XY square pyramid of five spins with a mode that stretches two bonds

With Pauli matrices X, Y, Z, and no cut-off on the quanta, whose energy is the unit,
H = h + a†a + gV(a + a†), g = 0.4,
h = X₁ + X₂ + X₃ + X₄ + X₅ − 0.5(X₁X₂ + Y₁Y₂ + X₁X₃ + Y₁Y₃ + X₁X₄ + Y₁Y₄ + X₁X₅ + Y₁Y₅ + X₂X₃ + Y₂Y₃ + X₂X₅ + Y₂Y₅ + X₃X₄ + Y₃Y₄ + X₄X₅ + Y₄Y₅),
V = X₁X₄ + Y₁Y₄ + X₂X₃ + Y₂Y₃.
Enclose the lowest energy E.

Bounds are rounded outwards (lower ones down, upper ones up). Gaps come from the printed numbers.

h has the lowest level −9.2946. With |A|² = A†A, dropping |a + gV|² leaves h − 0.16V² ≥ −10.553, where
V² = 4 − 2(Z₁Z₄ + Z₂Z₃) + 2(X₁X₂X₃X₄ + X₁Y₂Y₃X₄ + Y₁X₂X₃Y₄ + Y₁Y₂Y₃Y₄).
The bound ignores the commutators
C = [h, V] = 2i(Y₁Z₄ + Z₁Y₄ + Y₂Z₃ + Z₂Y₃) − i(X₁Y₂Z₃ + X₁Z₂Y₃ − Y₁X₂Z₃ − Y₁Z₂X₃ + Z₁X₂Y₄ − Z₁Y₂X₄ − X₁Y₃Z₄ + Y₁X₃Z₄ + Z₁X₃Y₄ − Z₁Y₃X₄ − X₁Z₄Y₅ + Y₁Z₄X₅ − Z₁X₄Y₅ + Z₁Y₄X₅ − X₂Z₃Y₄ + Y₂Z₃X₄ − Z₂X₃Y₅ + Z₂Y₃X₅),
D = [V, C] = −4(X₁ + X₂ + X₃ + X₄) + 4(X₁X₂ + Y₁Y₂ + X₁X₃ + Y₁Y₃ + X₃X₄ + Y₃Y₄) + 2(X₁X₅ + Y₁Y₅ + X₂X₅ + Y₂Y₅ + X₄X₅ + Y₄Y₅) − 4(X₁X₂Z₃Z₄ + Y₁Y₂Z₃Z₄ + Z₁X₂Z₃X₄ + Z₁Y₂Z₃Y₄ + Z₁Z₂X₃X₄ + Z₁Z₂Y₃Y₄),
C†C = 34 − 8(X₁ + X₃) − 4(X₂ + X₄) − 12X₅ − 2(Z₁Z₂ − X₁X₅ − Y₁Y₅ + Z₁Z₅ − X₂X₅ − Y₂Y₅ + Z₃Z₄ + Z₃Z₅ + Z₄Z₅) − 8(Z₁Z₃ + Z₂Z₄) + 14X₁X₄ + 6Y₁Y₄ + 12X₂X₃ + 4(Y₂Y₃ + X₃X₅ + Y₃Y₅) − 8(X₁X₂X₃ + X₁X₃X₄ + X₁X₄X₅) − 4(Y₁X₂Y₃ + Y₁Y₂X₃ − Z₁X₂Z₃ + X₁X₂X₄ + X₁Y₂Y₄ − X₁Z₂Z₄ − Z₁Z₂X₄ + X₁Y₃Y₄ + Y₁Y₃X₄ − Z₁Z₃X₄ + X₁Y₄Y₅ + Y₁X₄Y₅ + X₂X₃X₄ − X₂Z₃Z₄ + Y₂X₃Y₄ − Z₂X₃Z₄ + X₂X₃X₅ + X₂Y₃Y₅) + 10(X₁X₂X₃X₄ + Y₁Y₂Y₃Y₄ + Y₁Z₂Y₃Z₄ + Z₁Z₂Y₃Y₄) + 2(X₁X₂Y₃Y₄ + X₁Z₂X₃Z₄ + Y₁Y₂X₃X₄ + Z₁Z₂X₃X₄ + X₁X₂X₃X₅ + X₁X₂Y₃Y₅ + Y₁Y₂X₃X₅ + Y₁Y₂Y₃Y₅ − Z₁X₂Z₃X₅ − Z₁Y₂Z₃Y₅ + X₁X₂X₄X₅ + X₁Y₂Y₄X₅ − X₁Z₂Z₄X₅ + Y₁X₂X₄Y₅ + Y₁Y₂Y₄Y₅ − Y₁Z₂Z₄Y₅ − Z₁Z₂X₄X₅ − Z₁Z₂Y₄Y₅ + X₁X₃Y₄Y₅ + X₁Y₃Y₄X₅ + Y₁X₃X₄Y₅ + Y₁Y₃X₄X₅ + X₂X₃X₄X₅ + X₂Y₃X₄Y₅ − X₂Z₃Z₄X₅ + Y₂X₃Y₄X₅ + Y₂Y₃Y₄Y₅ − Y₂Z₃Z₄Y₅ − Z₂X₃Z₄X₅ − Z₂Y₃Z₄Y₅) + 8(X₁Y₂X₃Y₄ + Y₁X₂Y₃X₄ + Y₁Y₂Z₃Z₄ + Z₁Y₂Z₃Y₄ + Z₁Z₂Z₃Z₄) − 4(X₁Z₂Z₃X₄ + Y₁Z₂Z₃Y₄ + Z₁X₂X₃Z₄ + Z₁Y₂Y₃Z₄ − X₁X₃X₄X₅ − Y₁Y₃Y₄Y₅) + 4(X₁Y₂Z₃Z₄Y₅ + X₁Z₂Y₃Z₄Y₅ − Y₁Y₂Z₃Z₄X₅ + Y₁Z₂X₃Z₄Y₅ + Z₁Y₂Z₃X₄Y₅ − Z₁Y₂Z₃Y₄X₅ + Z₁Z₂X₃Y₄Y₅ + Z₁Z₂Y₃X₄Y₅) − 8(Y₁Z₂Y₃Z₄X₅ + Z₁Z₂Y₃Y₄X₅).

Eigenstates have ⟨[H, Va]⟩ = ⟨(C − V)a − gV²⟩ = 0. Adding cg times this and its adjoint turns the square into |a + g(1 − c)V − gcC|², and leaves h − g²[(1 + c²)V² − c(1 − c)D + c²C†C]. Its lowest level, a lower bound on E for any c, is at least −10.407 at c = 0.03, −10.346 at 0.05, −10.316 at 0.1, −10.468 at 0.15 and −10.801 at 0.2 (near the best of eleven values tried, 20 ms in all). For c = 0.1 the operator is
h − 0.1616V² + 0.0144D − 0.0016C†C.

The adiabatic bound works with the coordinate q = (a + a†)/2 instead. The zero-point energy of an oscillator of frequency κ gives a†a ≥ (1 − κ²)q² − (1 − κ)/2, and what is left can be minimized at each q. The lowest level of h + 0.8qV is concave in q, so it lies above its chords, and its slope is at most 3.2 in size. At q = −2, −1.75, …, 2 it is at least −13.443, −12.867, −12.306, −11.761, −11.232, −10.721, −10.227, −9.752, −9.295, −8.857, −8.439, −8.04, −7.661, −7.305, −6.972, −6.671, −6.444. With κ = 0.2 the worst piece is −9.116 + 2.116q + 0.96q² − 0.4, at q ≈ −1.102, so E ≥ −10.683. A finer and wider grid gives −10.680 at κ = 0.2, and a coherent state at q = −1.0625 gives E ≤ −10.233.

Ritz gives −9.855 with 1 quantum, −10.094 with 2, −10.243 with 4 and −10.265210 with 8. From below, E ≥ x if every 32×32 pivot Fₙ = h + n − x − (n + 1)g²VFₙ₊₁⁻¹V is positive, where a completed square shows Fₙ ≥ n/2 for large n. With that and Ritz at 24 quanta, E is in [−10.2652739, −10.2652738] (90 ms). Relative to the shift from h's level (≈ 0.971) the gaps are 30% (square), 5.2% (commutator) and 43% (adiabatic).

uncertified means | h | V² | D | C†C
lowest level at c = 0 | −9.17 | 8.66 | 37.05 | 170.58
at c = 0.1 | −9.14 | 8.79 | 35.82 | 172.35
Ritz state, with ⟨a†a⟩ ≈ 1.1 | −9.11 | 8.75 | 35.79 | 172.76

As g varies, with the lower bounds on the left:
g | square | commutator (c) | adiabatic (κ) | E | coherent state
0.1 | −9.366 | −9.351 (0.1) | −9.537 (0.75) | [−9.348, −9.347] | −9.345
0.2 | −9.586 | −9.523 (0.1) | −9.823 (0.55) | [−9.512, −9.511] | −9.502
0.3 | −9.972 | −9.832 (0.1) | −10.188 (0.35) | [−9.805, −9.804] | −9.785
0.4 | −10.553 | −10.316 (0.1) | −10.680 (0.2) | [−10.266, −10.265] | −10.233
0.6 | −12.489 | −12.083 (0.05) | −12.383 (0.05) | [−11.952, −11.951] | −11.898
0.8 | −15.806 | −15.316 (0.05) | −15.669 (0.05) | [−15.211, −15.210] | −15.171